Glauber dynamics of the Ising antiferromagnet on the honeycomb bilayer

Every site of the honeycomb bilayer (each site has 3 in-plane bonds and 1 interlayer bond) has a spin + or −. A configuration's weight has a factor 1/2 per in-plane bond with equal spins and 3/5 per interlayer bond with equal spins. At rate 1 each site is redrawn given the rest. Bound the generator's least nonzero decay rate Δ, for all large periodic systems whose sides are multiples of 6 cells.

All bounds and ranges are rounded outwards (lower limits down, upper ones up).

Dobrushin's bound. A one-site difference between two coupled copies heals at rate 1. It spreads to a neighbour no faster than its influence, the total variation by which it changes that neighbour's law. So Δ ≥ 1 − Σ influence. Throughout, outside neighbours are treated as independent, even if shared or adjacent, which only adds cases. A site's law, as one neighbour (the partner) changes, with one row for each value of its odds:
other neighbours | odds +:− without the partner | P(+) if the partner is +, − | influence
in-plane bond:
in-plane ++, interlayer + | 3:20 | 3/43, 3/13 | 90/559
in-plane ++, interlayer − | 5:12 | 5/29, 5/11 | 90/319
in-plane +−, interlayer + | 3:5 | 3/13, 6/11 | 45/143
in-plane +−, interlayer − | 5:3 | 5/11, 10/13 | 45/143
in-plane −−, interlayer + | 12:5 | 6/11, 24/29 | 90/319
in-plane −−, interlayer − | 20:3 | 10/13, 40/43 | 90/559
interlayer bond:
in-plane +++ | 1:8 | 3/43, 5/29 | 128/1247
in-plane ++− | 1:2 | 3/13, 5/11 | 32/143
in-plane +−− | 2:1 | 6/11, 10/13 | 32/143
in-plane −−− | 8:1 | 24/29, 40/43 | 128/1247
Here 1 − (3·45/143 + 1·32/143) is about −0.17, so it fails.

Pairs. Minus the generator is a sum H of projectors hₓ = 1 − (conditional average over site x), which commute unless adjacent, so H² ≥ H + Σ{h,h′} over bonds. Also {h,h′} ≥ −c(h + h′), with c the two sites' maximal correlation given the rest. The largest distinct values:
bond | their odds without each other | joint weights | c²
in-plane | 3:5, 3:5 | [[9,30], [30,25]] | 675²/(39·55·39·55) = 2025/20449
interlayer | 1:2, 1:2 | [[3,10], [10,12]] | 64²/(13·22·13·22) = 1024/20449
So the largest c on each bond equals the largest influence, and this gains nothing on Dobrushin.

Clusters. A semidefinite program shares the products in H² among the bonds and the connected sets of k sites, so that each set's Σb{h,h′} + Σah is ≥ 0 for every boundary. Then Δ ≥ 1 − Σa, summed over the sets that contain a site.
k | shapes | boundary cases | Δ ≥ (each a constant) | Δ ≥ (each a depends on the neighbours) | unknowns in the latter | seconds
2 | 2 | 31 | fails (≈ −0.17) | fails (≈ −0.080) | 20 | 0.03
3 | 2 | 187 | fails (≈ −0.15) | fails (≈ −0.044) | 81 | 0.3
4 | 6 | 1097 | fails (≈ −0.094) | fails (≈ −0.021) | 207 | 7

Upper bound. Δ ≤ ⟨H²⟩/⟨H⟩ for any test function. Take Σεₓuₓ, with u = 1, −1 on +, − and ε alternating in sign. With dₓ = hₓuₓ, the ratio is 1 + 2Σ_bonds Re(ε*ε′)⟨dd′⟩/Σ_sites |ε|²⟨d²⟩. Each average lies between its extremes over all boundary conditions of a surrounding patch:
patch | ⟨d²⟩ | ⟨dd′⟩ in-plane | ⟨dd′⟩ interlayer | Δ ≤
8 sites (0.02 s) | 0.433 to 0.756 | 0.086 to 0.221 | 0.062 to 0.152 | 0.577
10 sites (0.02 s) | 0.45 to 0.749 | 0.092 to 0.212 | 0.065 to 0.151 | 0.545
14 sites (0.03 s) | 0.483 to 0.726 | 0.101 to 0.203 | 0.071 to 0.148 | 0.485
20 sites (0.6 s) | 0.512 to 0.706 | 0.113 to 0.193 | 0.082 to 0.138 | 0.404
Per cell, the last is 1 + (−12·0.113 − 4·0.082)/(4·0.706). So Δ ≤ 0.404, and none of these lower bounds is positive.